9 + 4 unequal charges on the sphere S² with the logarithmic repulsion −ln r

13 classical particles lie on the unit sphere in ℝ³: 9 of kind A with charge q = 1 and 4 of kind B with charge q = 10. A pair at chord distance r has the energy qq′ times −ln r. Enclose the lowest total energy E₀.

Bounds are rounded outwards (lower ones down, upper ones up). Unless stated otherwise, gaps come from the printed bounds.

With t = x·y = 1 − r²/2, two unit charges have f(t) = −½ ln(2 − 2t). The zonal polynomials of S² are P₁ = t, P₂ = (3t² − 1)/2, P₃ = (5t³ − 3t)/2, P₄ = (35t⁴ − 30t² + 3)/8, … By the addition theorem, Σ_ij z_i z_j P_k(t_ij) ≥ 0 for any weights z.

First take z = q. Then any h = Σ c_k P_k ≤ f with c₁, c₂, … ≥ 0 gives E₀ ≥ [2401c₀ − 409h(1)]/2, as Σq = 49 and Σq² = 409. That is the Delsarte–Yudin problem for M = 2401/409 ≈ 5.87 equal particles. If their low multipoles vanished, a particle's partners would have Σ t^j = M⟨t^j⟩ − 1, with the uniform average ⟨t^j⟩, that is −1, 0.9568, −1, … The best h of degree m touches f at the nodes t of their Gauss or Radau rule, with weights w, and proves 204.5 Σ w f. The table uses the unrounded t and w.
m | t (w) | f(t) | lower bound
1 | −0.205 (4.87) | −0.4399 | −438.2
2 | −1 (0.96), −0.011 (3.91) | −0.6931, −0.3521 | −417.5

A single h touches f at the same t for all pairs, whatever their charges. Instead give pairs of the kinds a and b their own h_ab = c_ab + Σ G_k[a, b] P_k ≤ f. If the matrices G_k are positive semidefinite, each multipole term T_k = ½ Σ_ij q_i q_j G_k[a_i, a_j] P_k(t_ij) is nonnegative, and E is a constant plus Σ_pairs qq′(f − h_ab) + Σ T_k. A certificate of degree 4, checked in interval arithmetic, is
h_AA = −0.23423 + 0.6819 P₁ + 0.3276 P₂ + 0.1937 P₃ + 0.0889 P₄
h_AB = −0.26216 + 0.5712 P₁ + 0.1755 P₂ + 0.0349 P₃ − 0.0025 P₄
h_BB = −0.30245 + 0.4786 P₁ + 0.0941 P₂ + 0.0063 P₃ + 0.0001 P₄
The G_k pass an exact positivity test, with determinants 8.8×10⁻⁵, 2.7×10⁻⁵, 2.3×10⁻⁶, 2.6×10⁻⁶. The constant is qq′c_ab for each pair, less ½q² Σ_k G_k[a, a] for each particle:
E₀ ≥ 36 × (−0.23423) + 360 × (−0.26216) + 600 × (−0.30245) − 4.5 × 1.2921 − 200 × 0.5791 = −405.91433.

Semidefinite programs give the best certificates. The middle columns are the dual optimum's nearest shell with at least 0.05 partners, as t (partners), and are uncertified.
degree | A around A | A around B | B around B | lower bound | seconds
1 | 0.135 (8) | −0.064 (9) | −0.31 (3) | −434.7 | 0.05
2 | 0.509 (8) | 0.212 (6.31) | −0.232 (2.81) | −411.30 | 0.07
4 | 0.777 (4.44) | 0.268 (6.02) | −0.225 (2.72) | −405.88 | 0.1
5 | 0.814 (3.49) | 0.319 (5.54) | −0.228 (2.66) | −404.757 | 0.2
6 | 0.848 (2.63) | 0.349 (5.28) | −0.233 (2.6) | −404.183 | 0.2
10 | 0.859 (2.06) | 0.385 (4.81) | −0.246 (2.63) | −403.9116 | 0.3
18 | 0.857 (2.07) | 0.386 (4.82) | −0.244 (2.6) | −403.9103 | 0.7

The best of 800 numerical descents (point group C2v) has its nearest pairs in these ranges (up to four in a row).
pairs | t (partners) | energy of all such pairs
A around A | 0.88 to 0.84 (1.78), 0.47 to 0.46 (1.11), −0.04 (0.89), −0.11 to −0.13 (1.11) | −6.5623
A around B | 0.42 to 0.35 (5), −0.03 (1), −0.11 (0.5), −0.61 (0.5) | −107.8737
B around B | −0.25 (2.5), −0.66 (0.5) | −289.4087
So −403.9103 ≤ E₀ ≤ −403.8447. Relative to the correlation energy (the 211.5 saved over random positions), the gap is 6.5% with a single h of degree 2, and with matrices 15% at degree 1, 3.5% at 2, 0.96% at 4, 0.43% at 5, 0.16% at 6, 0.032% at 10 and 0.031% at 18.

From unrounded values, the last gap comes from T₉ (24%), f − h on AB pairs (22%), T₈ (17%), T₇ (13%) and other terms, each no larger (24% in all). In the degree-18 certificate, the top eigenvectors of G₁, G₂, …, times the charges, weight a B 8.13, 5.03, 1.69, −0.82, −1.86, −1.36, 0.07, 1.48 times as much as an A, against the charge ratio 10.